Temple's bound for H₁₀⁹⁺ as a tetrahedron with a larger concentric octahedron

Nuclei 1–4 (charge 1) are 1.2 from the origin along (1,1,1), (1,−1,−1), (−1,1,−1) and (−1,−1,1); nuclei 5–10 (charge 1) are 1.8 from the origin along ±x, ±y and ±z. They are held fixed. An electron in ℝ³, at distances r₁, …, r₁₀ from them, has H = −½Δ − 1/r₁ − … − 1/r₁₀ in atomic units. We enclose its ground energy E from a trial function's mean ⟨H⟩ and variance σ².

Bounds are rounded outwards (lower ones down, upper ones up), and gaps come from the printed numbers. Each basis's ⟨H⟩ and Eckart's numerator are rounded up, and ρ and Eckart's denominator down.

The point group Td makes the sites within {1–4} and {5–10} equivalent. The distances, which the sums use unrounded, are
site | to 1–4 | to 5–10 | others' charge/distance, summed | ⟨H⟩ in its 1s orbital
1 | 1.96 (×3) | 1.48 (×3), 2.68 (×3) | 4.68 | −4.81
5 | 1.48 (×2), 2.68 (×2) | 2.55 (×4), 3.6 | 3.95 | −4.23

The ground state has no node, so the group leaves it unchanged, and all trial functions below are invariant too. If ρ is at most the next level of that symmetry, then ⟨(H−E)(H−ρ)⟩ ≥ 0, so E ≥ ⟨H⟩ − σ²/(ρ − ⟨H⟩) once ⟨H⟩ < ρ. Birman–Schwinger with N Sturmian shells on each of the 10 sites and a bounded tail certifies these floors under the first three such levels:
N | lowest | second | third | time
2 | −8.18 | −7.92 | −6.57 | 10 ms
4 | −5.77 | −4.10 | −3.54 | 10 ms
6 | −5.68 | −3.71 | −2.78 | 20 ms
8 | −5.67 | −3.68 | −2.70 | 30 ms
12 | −5.66 | −3.67 | −2.68 | 0.1 s
20 | −5.658 | −3.665 | −2.672 | 3.2 s
So take ρ = −3.67.

As a first trial function u, add up
10e^(−0.8rᵢ²) + 3e^(−5rᵢ²) for i = 1–4;
e^(−0.8rᵢ²) + 2e^(−5rᵢ²) for i = 5–10.
With T = −½Δ and V = T − H, normalized u has ⟨T⟩ = 0.71, ⟨V⟩ = 6.24, ‖Tu‖² = 1.484, 2⟨Tu,Vu⟩ = 10.844 and ⟨V²⟩ = 40.718. So ⟨H⟩ is in [−5.53, −5.52] and σ² = ‖Hu‖² − ⟨H⟩² ≈ 1.484 − 10.844 + 40.718 − 30.575, from unrounded integrals, is at most 0.784, which gives E ≥ −5.53 − 0.784/1.85 ≥ −5.96.

Now give each site Gaussians with exponents 0.04×2.5ʲ, j = 0–31 for s, 1–10 for p, 1–6 for d and 2–4 for f, and keep their combinations of that symmetry; the interval integrals take 15 s. Temple uses the Ritz vector, and Lehmann's bound is Temple's maximized over the basis, which grows in j or in angular momentum, whichever gives the smaller σ². The split is the percentage of σ² within 0.1 of a site, from 0.1 to 1, and beyond 1 (uncertified).
basis | size | ⟨H⟩ | σ² ≤ | split | Temple | Lehmann | its gap/(−E)
s, j≤3 | 8 | −5.505 | 1.01 | 29/52/19 | −6.06 | −6.00 | 8.7%
sp, j≤3 | 14 | −5.614 | 0.636 | 43/51/6 | −5.95 | −5.91 | 5.2%
sp, j≤6 | 26 | −5.655 | 0.293 | 88/12/<1 | −5.81 | −5.79 | 2.4%
sp, j≤10 | 42 | −5.6571 | 0.0580 | 93/5/2 | −5.687 | −5.685 | 0.49%
sp, j≤15 | 52 | −5.65714 | 0.00976 | 60/27/13 | −5.6621 | −5.6610 | 0.068%
sp, j≤20 | 62 | −5.65714 | 0.00461 | 16/56/28 | −5.6595 | −5.6584 | 0.022%
spd, j≤20 | 80 | −5.657413 | 0.000938 | 64/29/7 | −5.65789 | −5.65780 | 0.0068%
spd, j≤25 | 90 | −5.657413 | 0.000445 | 25/60/15 | −5.65764 | −5.65755 | 0.0024%
spdf, j≤25 | 102 | −5.6574242 | 0.000113 | 57/31/12 | −5.657482 | −5.657475 | 0.00090%
spdf, j≤31 | 114 | −5.6574242 | 5.77×10⁻⁵ | 17/60/23 | −5.657454 | −5.657448 | 0.00042%
In the last row Temple's bound is 5.77×10⁻⁵/1.99 ≈ 2.9×10⁻⁵ under ⟨H⟩, and beats the Sturmian floor −5.658.

Raising the top exponent from 381 to 37253 divides σ² by 5.9 and lifts Temple's bound by 0.025, while the unrounded ⟨H⟩ moves by 5×10⁻⁶. A missing cusp costs variance in proportion to (charge × ψ)² at the site. The best ψ has |ψ| = 0.35 at {1–4} and |ψ| = 0.15 at {5–10}, which, counting every site, predicts shares of 78% and 22%; within 0.1 of the sites, the row sp, j≤10 has 79% and 21%.

Leaving out some of the 114 functions moves the two unrounded bounds as follows:
left out | ⟨H⟩ rises by | Lehmann falls by
j>10 | 5.3×10⁻⁶ | 0.025
exponents up to 0.1 | 7.4×10⁻⁸ | 3.3×10⁻⁷
p | 0.00096 | 0.0031
d | 8.3×10⁻⁵ | 0.00032
f | 1.1×10⁻⁵ | 6.7×10⁻⁵
those on {1–4} | 0.034 | 0.14
those on {5–10} | 0.0073 | 0.0078

The second level's floor from N = 2, −7.92, is under E itself and can't serve as ρ. With ρ = −4.1 from N = 4, Temple's last gap would be 3.7×10⁻⁵ in place of 2.9×10⁻⁵. Ignoring symmetry, ρ couldn't exceed the first excited level, about −4.761 (uncertified), which would widen the gap at least 2.2-fold. Lehmann's method with two levels under ρ = −2.68 gives E ≥ −5.657440. Its floor for the second level of this symmetry, with the second Ritz value, puts that level in [−3.66403, −3.66386], which is [1.99339, 1.99358] above E. By Eckart's inequality, at most (⟨H⟩ − E)/(ρ − E) ≤ 1.6×10⁻⁵/1.98 ≤ 8.1×10⁻⁶ of the last Ritz vector's squared norm lies outside the true state. Altogether −5.65744 ≤ E ≤ −5.6574242.